Bounds on the spin states of a square-planar d³ complex

The cluster has seven orbitals and seven electrons, with model parameters in eV:
- ion A: orbitals xz, yz, xy, z² and x²−y² at ε = −4.8, with x²−y² raised by 2; U = 5, J = 0.8
- ligand L: orbitals z² and x²−y² at ε = 0; no interaction
Each atom has Σ εᵢnᵢ + U Σ nᵢ↑nᵢ↓, plus Kanamori's (U − 5J/2)nᵢnⱼ − 2J Sᵢ·Sⱼ + J(c†ᵢ↑c†ᵢ↓cⱼ↓cⱼ↑ + h.c.) for each pair of its orbitals. The hopping −t Σσ (c†ᵢσ cⱼσ + h.c.) has t = 1 for A(z²)–L(z²); t = 1.7 for A(x²−y²)–L(x²−y²). Ligand orbitals are named after the d orbitals whose symmetry they share.

E(S) is this finite model's lowest energy with total spin S, measured from −6.6 eV, the rounded minimum without hopping. Which spin is lowest, and how much of the Hilbert space does a proof need?

Bounds are rounded outwards (lower ones down, upper ones up, after a tiny safety margin that can shift even round values). Differences and percentages come from the printed numbers.

Write n(s) for an atom with n electrons and spin s. The atomic multiplets used below are
- A: 3(3/2) at −6.6; 3(1/2) at −4.2 and −2.433; 4(2) at −3.6 and −1.6; 4(1) at −0.4, 0.840 and 1.6; 4(0) at 1.2, 2.440 and 3.2; 5(5/2) at 4; 5(3/2) at 8
- L: 0 for any filling

Sort the states of spin S into classes by the multiplet on each atom. If a state's parts have lengths xₖ, then ⟨H⟩ ≥ Σ fₖxₖ² − 2Σ τₖₗxₖxₗ, where fₖ is class k's atomic energy and τₖₗ, for l < k, is the norm of the hopping between two classes. So this comparison matrix's lowest eigenvalue bounds E(S) from below. H also conserves the parity of the electron count in each of {A(z²), L(z²)}, {A(x²−y²), L(x²−y²)}, A(xz), A(yz) and A(xy), so each parity sector can have its own matrix, and E(S) is at least the least of their bounds. Numerically a lowest state lies in (even, even, odd, even, even) for S = 1/2 and (even, even, odd, odd, odd) for S = 3/2 and 5/2. There the matrix has 36 classes for S = 1/2, 16 classes for S = 3/2 and seven classes for S = 5/2, of which the table lists the main ones.

class | A L | f | τ to earlier rows, S = 1/2 | τ to earlier rows, S = 3/2 | τ to earlier rows, S = 5/2 | x² at the bound, S = 3/2 | true weight
1 | 3(3/2) 4(0) | 0 | no such state | – | no such state | 0.770 | 0.787
2 | 3(1/2) 4(0) | 2.4 | – | no such state | no such state | – | –
3 | 4(2) 3(1/2) | 3 | no such state | 1.12 to 1 | – | 0.085 | 0.079
4 | 3(1/2) 4(0) | 4.167 | – | no such state | no such state | – | –
5 | 4(2) 3(1/2) | 5 | no such state | 1.90 to 1 | – | 0.090 | 0.087
6 | 4(1) 3(1/2) | 6.2 | 1.22 to 2 | 0.866 to 1 | no such state | 0.016 | 0.014
7 | 4(1) 3(1/2) | 7.44 | 0.674 to 2, 1.02 to 4 | no such state | no such state | – | –
8 | 4(0) 3(1/2) | 7.8 | 0.707 to 2 | no such state | no such state | – | –
9 | 4(1) 3(1/2) | 8.2 | 2.08 to 2 | 1.47 to 1 | no such state | 0.023 | 0.022
10 | 4(0) 3(1/2) | 9.04 | 0.389 to 2, 0.589 to 4 | no such state | no such state | – | –
11 | 4(0) 3(1/2) | 9.8 | 1.20 to 2 | no such state | no such state | – | –
12 | 5(5/2) 2(0) | 10.6 | no such state | no such state | 1.20 to 3, 0.707 to 5 | – | –
13 | 5(5/2) 2(1) | 10.6 | no such state | 1.86 to 3, 1.10 to 5 | 1.42 to 3, 0.837 to 5 | 0.006 | 0.005
14 | 5(3/2) 2(1) | 14.6 | 1.96 to 6, 1.15 to 9 | 0.931 to 3, 0.548 to 5, 1.55 to 6, 0.913 to 9 | 1.52 to 3, 0.894 to 5 | 0.003 | 0.001
the rest | … | … | … | … | … | 0.007 | 0.005

With their entries unrounded, the whole matrices' lowest eigenvalues are at least 0.930, −1.404 and 2.315. Next, keep all states below a cut in f. Alone they give an upper bound. Keeping their coupling to the rest, whose own block is replaced by floors from its comparison matrix, gives a lower bound. For S = 3/2 the cuts keep 4, 10, 20, 90 and 183 of 392 states. The last row is a verified diagonalization, and the others took 4.0 s in all.

method | E(1/2) | E(3/2) | E(5/2)
classes by charge alone | ≥ 0.699 | ≥ −1.938 | ≥ 2.282
classes by multiplet | ≥ 0.533 | ≥ −1.672 | ≥ 2.004
classes by multiplet and parity | ≥ 0.930 | ≥ −1.404 | ≥ 2.315
cut at 1 eV | ≥ 0.930 | [−1.404, 0.001] | ≥ 2.315
cut at 3 eV | [0.930, 2.401] | [−1.404, 0.001] | ≥ 2.315
cut at 6 eV | [0.930, 2.401] | [−1.404, −0.927] | [2.315, 3.001]
cut at 10 eV | [1.008, 1.232] | [−1.388, −1.210] | [2.315, 3.001]
cut at 16 eV | [1.098, 1.175] | [−1.352, −1.309] | [2.373, 2.389]
all states | [1.1088, 1.1089] | [−1.3478, −1.3477] | [2.3733, 2.3734]

For S = 3/2 the multiplet bound in the sector shown misses the last row's upper end by 0.0563 eV, or 4.2% of |E(3/2)|, which measures the gain from hopping. Making the true state's couplings between classes all negative changes nothing, so the slack comes from its parts not attaining the norms and floors. Finer classes needn't help: for S = 1/2 and 5/2, splitting the charge classes by multiplet lowers the bound. The ground state is a quartet, as the same diagonalization puts the spins not shown at or above 10.59 eV, and the doublet is 2456.5 to 2456.7 meV higher. Given its upper bound, the rows down to classes by charge alone already exclude the other spins shown.

With every hopping scaled, the bound by multiplet and parity and a numerical eigenvector give these brackets.

factor | E(1/2) | E(3/2) | E(5/2) | width/|E(3/2)|
0.25 | [2.3035, 2.3114] | [−0.09469, −0.09435] | [2.95883, 2.95915] | 0.36%
0.5 | [2.018, 2.053] | [−0.3722, −0.3673] | [2.8334, 2.8381] | 1.3%
1.5 | [−0.735, −0.254] | [−2.935, −2.739] | [1.456, 1.657] | 7.2%
2 | [−2.842, −1.902] | [−4.827, −4.402] | [0.324, 0.743] | 9.7%